Temple and Schur bounds for Mn₅ as a square pyramid

All 5 sites are Mn²⁺ (s = 5/2). H = Σ J Sᵢ·Sⱼ over 8 bonds (model values, cm⁻¹):
J = 7 on 2–5
J = 6 on 1–5, 3–5, 4–5
J = 2 on 1–2, 1–4, 2–3, 3–4
Bound E(S), the lowest energy of total spin S, and find the ground state's spin.

Bounds are rounded outwards (lower ones down, upper ones up), and the squared elements w and the terms of Schur's sum are rounded up. Errors and differences come from the printed numbers.

With S(…) summing spins, H is H₀ = 2 S(1,3)·S(2,4) + 6 S(1,2,3,4)·S₅ plus V = S₂·S₅. If S(1,3), S(2,4) and S(1,2,3,4) have spins a, b and c, H₀ has Kambe's levels ε = −a(a+1) − b(b+1) − 2 c(c+1) + 3 S(S+1) − 26.25. Also S₂·S₅ ≥ −(5/2)×(5/2 + 1) = −8.75.

By Weyl, a sector's nth level is at least its nth ε − 8.75; ρ is this bound for n = 2. Its first Kambe state has ⟨H⟩ = η ≥ E, where each bond of V adds J × projection factors × the dot product of the groups it joins. V's squared elements w to other states follow from 6j symbols, and only nonzero ones are listed. Temple gives E ≥ η − Σw/(ρ − η) if η < ρ. The Schur complement gives E ≥ L if L < ρ and Σ w/(ε − 8.75 − L) ≤ η − L.

S = 9/2, 115 multiplets: (a, b, c) = (5, 5, 7) at ε = −124, (4, 5, 7) at −114, (5, 4, 7) at −114, (3, 5, 7) at −106, …
  η = −124 + 1×(1/4)×(−20) = −129, and ρ = −122.75.
  To (5, 4, 7) at −114: w < 2.679
  To (5, 5, 6) at −96: w < 3.895
  To (5, 4, 6) at −86: w < 1.577
  Temple: E ≥ −129 − 8.151/6.25 ≥ −130.305.
  Schur: L = −129.594 works, as 2.679/6.844 + 3.895/24.844 + 1.577/34.844 ≤ 0.3915 + 0.1568 + 0.0453 = 0.5936 ≤ 0.594.

S = 11/2, 100 multiplets: (a, b, c) = (5, 5, 8) at ε = −123, (4, 5, 8) at −113, (5, 4, 8) at −113, (3, 5, 8) at −105, …
  η = −123 + 1×(1/4)×(−45/2) = −128.625, and ρ = −121.75.
  To (5, 4, 8) at −113: w = 475/256 < 1.856
  To (5, 5, 7) at −91: w = 209/64 < 3.266
  To (5, 4, 7) at −81: w < 1.905
  Temple: E ≥ −128.625 − 7.027/6.875 ≥ −129.648.
  Schur: L = −129.04 works, as 1.856/7.29 + 3.266/29.29 + 1.905/39.29 ≤ 0.2546 + 0.1116 + 0.0485 = 0.4147 ≤ 0.415.

S = 7/2, 120 multiplets: (a, b, c) = (5, 5, 6) at ε = −123, (4, 5, 6) at −113, (5, 4, 6) at −113, (3, 5, 6) at −105, …
  η = −123 + 1×(1/4)×(−35/2) = −127.375, and ρ = −121.75.
  To (5, 4, 6) at −113: w < 3.444
  To (5, 5, 5) at −99: w < 4.226
  To (5, 4, 5) at −89: w < 1.253
  Temple: E ≥ −127.375 − 8.923/5.625 ≥ −128.962.
  Schur: L = −128.161 works, as 3.444/6.411 + 4.226/20.411 + 1.253/30.411 ≤ 0.5373 + 0.2071 + 0.0413 = 0.7857 ≤ 0.786.

S = 13/2, 79 multiplets: (a, b, c) = (5, 5, 9) at ε = −120, (4, 5, 9) at −110, (5, 4, 9) at −110, (5, 5, 8) at −84, …
  η = −120 + 1×(1/4)×(−25) = −126.25, and ρ = −118.75.
  To (5, 4, 9) at −110: w < 0.9646
  To (5, 5, 8) at −84: w < 2.39
  To (5, 4, 8) at −74: w < 2.243
  Temple: E ≥ −126.25 − 5.5976/7.5 ≥ −126.997.
  Schur: L = −126.497 works, as 0.9646/7.747 + 2.39/33.747 + 2.243/43.747 ≤ 0.1246 + 0.0709 + 0.0513 = 0.2468 ≤ 0.247.

Diagonalization certifies −129.39998 ≤ E(9/2) ≤ −129.39997. Errors from that upper end, relative to η − E ≈ −129 + 129.39997 = 0.39997, with Schur and Ritz keeping the lowest Kambe states exactly:
  Weyl: ≥ −132.75 (838%)
  Temple: ≥ −130.305 (226%)
  1 state: ≥ −129.594 (49%), ≤ −129 (100%)
  3 states: ≥ −129.439 (9.8%), ≤ −129.240 (40%)
  5 states: ≥ −129.437 (9.3%), ≤ −129.245 (39%)
  11 states: ≥ −129.4033 (0.83%), ≤ −129.377 (5.7%)
  16 states: ≥ −129.40014 (0.043%), ≤ −129.39898 (0.25%)
Second-order perturbation theory, −129 − 2.679/10 − 3.895/28 − 1.577/38 ≈ −129.449, is too low by 12% of η − E.

For other spins Weyl gives E(5/2) ≥ −128.75 from (5, 5, 5), E(3/2) ≥ −123.75 from (5, 5, 4), E(15/2) ≥ −123.75 from (5, 5, 10), and no less for the rest. So S = 9/2 is lowest, by between −129.04 + 129.39997 = 0.35997 and −128.625 + 129.39998 = 0.77498 cm⁻¹.